Three proposed lower bounds for masses 1, 1 and 1 and charges −1, −1/2 and 5/4

In the 3D continuum (ħ = 1), three particles with masses 1, 1 and 1 and charges −1, −1/2 and 5/4 have
H = p₁²/2 + p₂²/2 + p₃²/2 + 1/(2r₁₂) − 5/(4r₁₃) − 5/(8r₂₃).
E is the bottom of the spectrum at zero total momentum, with no exchange symmetry imposed.
Test these claims.
(a) With reduced masses 1/2 and 1/2, the cross term p₁·p₂ vanishes for s orbitals and the repulsion is positive, so E ≥ −25/64 − 25/256.
(b) Particle 1 has at least −25/64, and screens particle 2's attraction from 5/8 to 1/8, so E ≥ −25/64 − (1/2)·(1/8)²/2.
(c) With reduced masses the bare state is exp(−5r₁₃/8 − 5r₂₃/16), where ⟨r₁₂⟩ = 148/27. Bazley's projection gives E ≥ −125/256 + min((1/2)/(148/27), 75/1024).

Final and intermediate bounds are rounded outwards (lower ones down, upper ones up) unless marked otherwise, with their coefficients rounded in the safe direction and the masses around a fixed centre up. The gap comes from the printed bounds.

1. A trial state. Any state's mean energy bounds E from above. Put r₁₂ = x + y, r₁₃ = x + z, r₂₃ = y + z, with volume r₁₂r₁₃r₂₃ dx dy dz. For the weight exp(−αx − βy − γz), let Π = αβγ. In units of 1/Π³, the overlap (the integral of 1) is 2(α + β + γ)(αβ + αγ + βγ) − 4Π, and the integral of 1/r₁₂ is 2α²β² + (α + β + γ)Π. By parts, ψ = e^(−F) has ⟨p²⟩ = ⟨∇²F⟩/2. Take ψ = exp(−r₁₂/2 − 13r₁₃/2 − r₂₃/2).
ψ² has (α, β, γ) = (14, 2, 14), Π = 392 and overlap 2·30·252 − 4·392 = 13552. 1/r₁₂ gives 2·28² + 11760 = 13328, 1/r₁₃ gives 2·196² + 11760 = 88592 and 1/r₂₃ gives 2·28² + 11760 = 13328.
Then p₁² gives (1/2)·13328 + (13/2)·88592 = 582512, p₂² gives (1/2)·13328 + (1/2)·13328 = 13328 and p₃² gives (13/2)·88592 + (1/2)·13328 = 582512. The kinetic energy is (1/2)·582512 + (1/2)·13328 + (1/2)·582512 = 589176 and the net attraction is −(1/2)·13328 + (5/4)·88592 + (5/8)·13328 = 112406.
Multiplying the exponents by λ gives ⟨H⟩ ≤ 43.476λ² − 8.2944λ. At λ ≈ 0.09539, E ≤ −8.2944²/(4·43.476) ≤ −0.3956.

2. A bound that holds. Since p₃² = (p₁ + p₂)² = 0.254p₁² − 127p₂²/373 + (500/373)(0.746p₁ + p₂)², the kinetic energy is at least that of masses 0.798 and 1.52 around a fixed centre. Without 1/(2r₁₂) the ground state is exp(−0.9975r₁₃ − 0.95r₂₃), at −399/640 − 19/64 = −589/640, and the next level is 57/256 higher. The bare ground state has ⟨r₁₂⟩ = 3/1.995 + 3/1.9 − (3·0.9975² + 7·0.9975·0.95 + 3·0.95²)/(2·1.9475³) ≤ 2.249, so by Cauchy–Schwarz 1/(2r₁₂) is at least (1/2)/2.249 times its projector. That lifts this one state and leaves the next level where it is.
E ≥ −589/640 + min((1/2)/2.249, 57/256) ≥ −0.6980.

3. The claims.
(a) comes to about −0.4883, which the bounds here don't decide. The argument fails. The term p₁·p₂ takes both signs, and a correlated state can make it negative.
(b) comes to −0.3946 (rounded down), and is false: the trial state lies at least 0.001 below it. By Newton's theorem 1/(2r₂₃) is the most that a spherical cloud can repel, so this is an upper bound.
(c) comes to about −0.4150, which the bounds here don't decide. The argument fails. That state isn't an eigenfunction without repulsion. The term p₁·p₂ takes both signs, and a correlated state can make it negative.

Result: −0.6980 ≤ E ≤ −0.3956. The gap is 76.4% of the trial state's total binding, 0.3956.